Extended Bose–Hubbard model on the chain of linked squares at filling 1

Each site of the infinite chain of linked squares (rings ABAB, each joined to the next by a link between A sites) holds any number of bosons, n = b†b. An A site (1/2 of all) has 2 ring bonds and 1 link bond, and a B site has 2 ring bonds.
H = −Σ_ring K_ij − ¼ Σ_link K_ij + (3/2) Σ_ring n_i n_j + (3/8) Σ_link n_i n_j + Σ u_i, with K_ij = b_i†b_j + h.c. and u = 3n(n − 1).
Bound e, the lowest energy per site at mean density ⟨n⟩ = 1.

Bounds and percentage ranges are rounded outwards (lower ends down, upper ends up). Gaps and other percentages come from the printed numbers.

Anderson's bound writes H as a sum of overlapping cluster Hamiltonians h, each at least its lowest level. A chemical potential handles the density: replacing u by v = u − 3n shifts e by −3. Each h conserves N = Σ n, so small N can be diagonalized (levels at or near the minimum are rounded down, to certified floors). For the tail of large N, h is bounded by a sum of one-site floors, since ±K_ij ≤ n_i + n_j, and n_i n_j ≥ 0.
A ring bond, from A to B, has h = −K₁₂ + (3/2)n₁n₂ + (4/9)v₁ + ½v₂. On |0, 2⟩, |1, 1⟩, |2, 0⟩ it is [0, −√2, 0; −√2, −4/3, −√2; 0, −√2, 0]. For N = 0…4 the lowest levels are 0, −2.42, −2.7749, −0.993, 2.922. For whole n the floor is (4/3)n² − (11/3)n ≥ 3n − 8 on A and 1.5n² − 4n ≥ 3n − 8 on B, so h ≥ 3N − 16, which is at least −1 from N = 5 on.
A link bond has h = −¼K₁₂ + (3/8)n₁n₂ + (1/9)(v₁ + v₂). On |1, 1⟩, |2, 0⟩ (symmetrized) it is [−7/24, −1/2; −1/2, 0]. For N = 0…4 the lowest levels are 0, −0.583, −0.6667, −0.235, 0.712. For whole n the floor is (1/3)n² − (11/12)n ≥ 0.7n − 1.9 on each end, so h ≥ 0.7N − 3.8, which is at least −0.3 from N = 5 on.
So e ≥ 3 − 2.7749 + 1/4 × (−0.6667) ≥ 0.058.

For the star of bonds around an A site, let h be 0.88u − 3.08n at the centre, plus the mean of 0.46u − 1.86n − 1.48K + 1.38n n_centre over its 2 ring neighbours, plus 0.01u − 0.13n − 0.125K + 0.1875n n_centre for its link neighbour. For N = 0…6 the lowest levels are 0, −3.509, −4.591, −5.0423, −5.039, −4.977, −4.859, and none is below −4.686 from there to N = 21. For whole n the floor is 2.64n² − 7.325n ≥ 0.6n − 5.29 on the centre, 0.69n² − 2.36n ≥ 0.6n − 3.16 on each of 2 tips and 0.03n² − 0.285n ≥ 0.6n − 6.525 on one tip, so h ≥ 0.6N − 18.135, which is at least −4.935 from N = 22 on.
For the star of bonds around a B site, let h be 0.54u − 2.91n at the centre, plus the mean of 0.11u − 1.56n − 0.52K + 1.62n n_centre over its 2 ring neighbours. For N = 0…6 the lowest levels are 0, −2.972, −3.363, −3.3697, −3.304, −3.224, −3.108, and none is below −2.885 from there to N = 16. For whole n the floor is 1.62n² − 5.05n ≥ 1.2n − 6.02 on the centre and 0.165n² − 1.205n ≥ 1.2n − 8.75 on each of 2 tips, so h ≥ 1.2N − 23.52, which is at least −3.12 from N = 17 on.
The stars add up to H with u replaced by u − 4.77n, so e ≥ 4.77 + 1/2 × (−5.0423) + 1/2 × (−3.3697) ≥ 0.564.

Trial states bound e from above. The best Gutzwiller product of one-site states that was found has probabilities P(0), P(1), … ≈ 0.174, 0.687, 0.134, 0.005, <0.001, … with |⟨b⟩| = 0.82 on A, and 0.129, 0.717, 0.149, 0.005, <0.001, … with |⟨b⟩| = 0.82 on B. From its unrounded amplitudes, on-site energy 0.941, neighbours' interaction 1.587 and hopping −1.421 give e ≤ 1.107. Products of clusters of 2 sites, holding 1/2 of the ring bonds, give 0.967. A pair gas starts from n = 1 everywhere, with energy 1.59375. Exciting a bond to (|2, 0⟩ + |0, 2⟩)/√2 costs Δ = 9/2 and 45/8, with matrix element τ = 2 and 1/2 on ring and link bonds. Let ψ be the square root of a distribution that excites disjoint bonds with weight y² each, y = 0.32 and 0.063. As ψ ≥ 0 and no off-diagonal element of H is positive, other hops can be dropped, and a bond that is excited with probability w adds at most w(Δ − 2τ/y). The monomer–dimer recursion gives w ≥ 0.078703 and 0.0028069. With 1 and 1/4 bonds per site that adds at most −0.63681, so e ≤ 0.957. Matrix-product states of bond dimension 2, 4, 8 and 12 give 0.879, 0.740, 0.692 and 0.689.

In the table, a cluster's bonds first have equal weights within a class, each with its share of its ends. Then each u, n, K_ij and n_i n_j gets its own weight. The chemical potential is optimized for every entry. Sectors up to the listed N (lower for a row's smaller clusters) are certified one by one, on symmetric states, which hold the lowest level by Perron–Frobenius. A double star is a bond and every bond that touches it. 'With all neighbours' adds every adjacent site, and all bonds among them. A ball of radius 2 has the sites within two steps of one, and their bonds. An asterisk means that the tail's floor is reached, so a higher N could do better. Gaps from the reweighted bounds to 0.689 are relative to T = 1.59, the size of the hopping energy in the matrix-product state.
clusters | sites | N ≤ | states in the largest sector | e ≥ (equal) | e ≥ (reweighted) | gap | seconds
bonds | 2, 2 | 24 | 25 | 0.058 | 0.058 | 40% | 0.1
stars | 4, 3 | 21 | 1078 | 0.505 | 0.565* | 7.8% | 1
4-rings + link bonds | 4, 2 | 10 | 91 | 0.562 | 0.562 | 8.0% | 0.09
double stars | 5, 6 | 31 | 54264 | 0.558 | 0.655* | 2.1% | 72
bonds with all neighbours | 5, 6 | 31 | 54264 | 0.595 | 0.667* | 1.4% | 35
4-rings with all neighbours | 6 | 31 | 101592 | 0.661 | 0.672* | 1.1% | 130
balls of radius 2 | 7, 6 | 21 | 93093 | 0.564* | 0.662* | 1.7% | 67

For the 4-rings with all neighbours, leaving the weights of n or of u unoptimized gives 0.670 or 0.662. With all weights free, also making equivalent sites agree on every P(n) up to n = 4 gives 0.676. Thus 0.676 ≤ e ≤ 0.689, and the Gutzwiller bound is too high by 26% to 28% of T.

With the hopping scaled by s, using reweighted stars:
s | e ≥ | Gutzwiller e ≤ | its largest |⟨b⟩|
1/4 | 1.527 (limited by the tail) | 1.594 | 0
1/2 | 1.313 | 1.593 | 0.25
3/4 | 0.975 (limited by the tail) | 1.423 | 0.71
5/4 | 0.120 | 0.726 | 0.87
3/2 | −0.349 | 0.308 | 0.90
2 | −1.323 | −0.591 | 0.94
As e is concave in s, the true hopping energy at s = 1 is at least (−1.323 − 0.689)/1 = −2.012 and at most (0.689 − 1.313)/0.5 = −1.248.